Casimir inequalities for the spin-½ Heisenberg Lieb ladder

Each cell n ∈ ℤ has spins aₙ, bₙ, cₙ, dₙ and fₙ of length ½ (ħ = 1), and

H = Σₙ [2 (aₙ·dₙ + dₙ·aₙ₊₁ + cₙ·fₙ + fₙ·cₙ₊₁) + aₙ·bₙ + bₙ·cₙ].

Bound the ground-state energy per cell, e, in exact rationals by adding angular momenta.

Bounds and percentage ranges are rounded outwards (lower ends down, upper ends up). The gap and percentages come from the printed bounds.

Averaged over n, let x = ⟨aₙ·dₙ + cₙ·fₙ + dₙ·aₙ₊₁ + fₙ·cₙ₊₁⟩/4 and y = ⟨aₙ·bₙ + bₙ·cₙ⟩/2, so that e = 8x + 2y. A block here is two groups of spins, with one coupling inside each and one between them. The pairs in a group of total length A add up to [A(A + 1) − Σs(s + 1)]/2, and groups of lengths A ≥ B have a scalar product in [−B(A + 1), AB]. A block's lowest level, averaged over its images under the lattice's symmetries, is a linear inequality on the means, and a linear program combines these.

Single bonds give x ≥ −3/4 and y ≥ −3/4, so e ≥ −6 − 3/2 = −15/2 = −7.5.

Blocks of three spins:
- d₁·(a₁ + a₂) ≥ −½×(1 + 1), so x ≥ −1/2 (the last optimum had −3/4).
- a₁·(b₁ + d₁) ≥ −½×(1 + 1), so x + y ≥ −1 (was −3/2).
Then e = 6x + 2(x + y) ≥ −3 − 2 = −5. An optimal point is x = −1/2, y = −1/2.

Blocks of four spins:
- a₂·(d₁ + b₂ + d₂) ≥ −½×(3/2 + 1), so 2x + y ≥ −5/4 (was −3/2).
Then e = 4x + 2(2x + y) ≥ −2 − 5/2 = −9/2 = −4.5. An optimal point is x = −1/2, y = −1/4. Such blocks of five or six gain nothing in x and y alone.

All two-group blocks of up to six among seven consecutive spins (ordered a₁, b₁, c₁, d₁, f₁, a₂, …), with 13 unknowns, stay at −9/2.

From above, take products of blocks in which two groups at full length are coupled to their least total spin. The projection theorem gives the moments, and a bond between blocks has their product. Periods of 1 and 2 cells were searched.
- Single spins, repeated every cell: point a₁, c₁ up and b₁, d₁, f₁ down. Then x = −1/4 and y = −1/4, so e ≤ −5/2 = −2.5.
- Pairs, repeated every cell: couple c₁ with f₁ to a singlet, so that ⟨c₁·f₁⟩ = −3/4; likewise d₁ with a₂; point b₁ up. Then x = (−2×3/4 + 2×0)/4 = −3/8 and y = 0, so e ≤ −3.
- Up to five spins, repeated every two cells: couple d₁ + b₂ + d₂ (spin 3/2) with a₂ to total spin 1, pointing down, so that, for example, ⟨d₁·a₂⟩ = −5/12, ⟨dᶻ₁⟩ = −5/12 and ⟨aᶻ₂⟩ = 1/4; likewise f₂ + b₃ + f₃ with c₃, pointing down; point a₁, c₂ up. Then x = (−4×5/12 − 4×5/24)/8 = −5/16 and y = (−2×5/24 − 2×5/12)/4 = −5/16, so e ≤ −25/8 = −3.125.

Numerically, weighted clusters of 13 spins certify e ≥ −4.089 (0.4 s for the best cluster tried), and a matrix-product state of bond dimension 32 certifies e ≤ −3.954 (0.8 s). The gap between the rational bounds −9/2 and −25/8 is 1.38, about 35% of |e| ≈ 3.954. By the numerical bounds, the rational lower bound's own error is 29 to 40% of that gap.

The matrix-product state has x = −0.4193 and y = −0.3002 (uncertified). Its excess over −9/2 is the sum of each inequality's slack times its multiplier:

inequality | slack | multiplier | product
x ≥ −1/2 | 0.0807 | 4 | 0.3228
2x + y ≥ −5/4 | 0.1112 | 2 | 0.2224

These products, from the rounded means, add up to 0.5452.

With coupling J on the y bonds, e = 8x + 2Jy. Other blocks then matter too:
- b₁·(a₁ + c₁) ≥ −½×(1 + 1), so y ≥ −1/2.

J | optimal x, y | e ≥
0 to 2 | −1/2, −1/4 | −4 − (1/2)J
2 to 8 | −3/8, −1/2 | −3 − J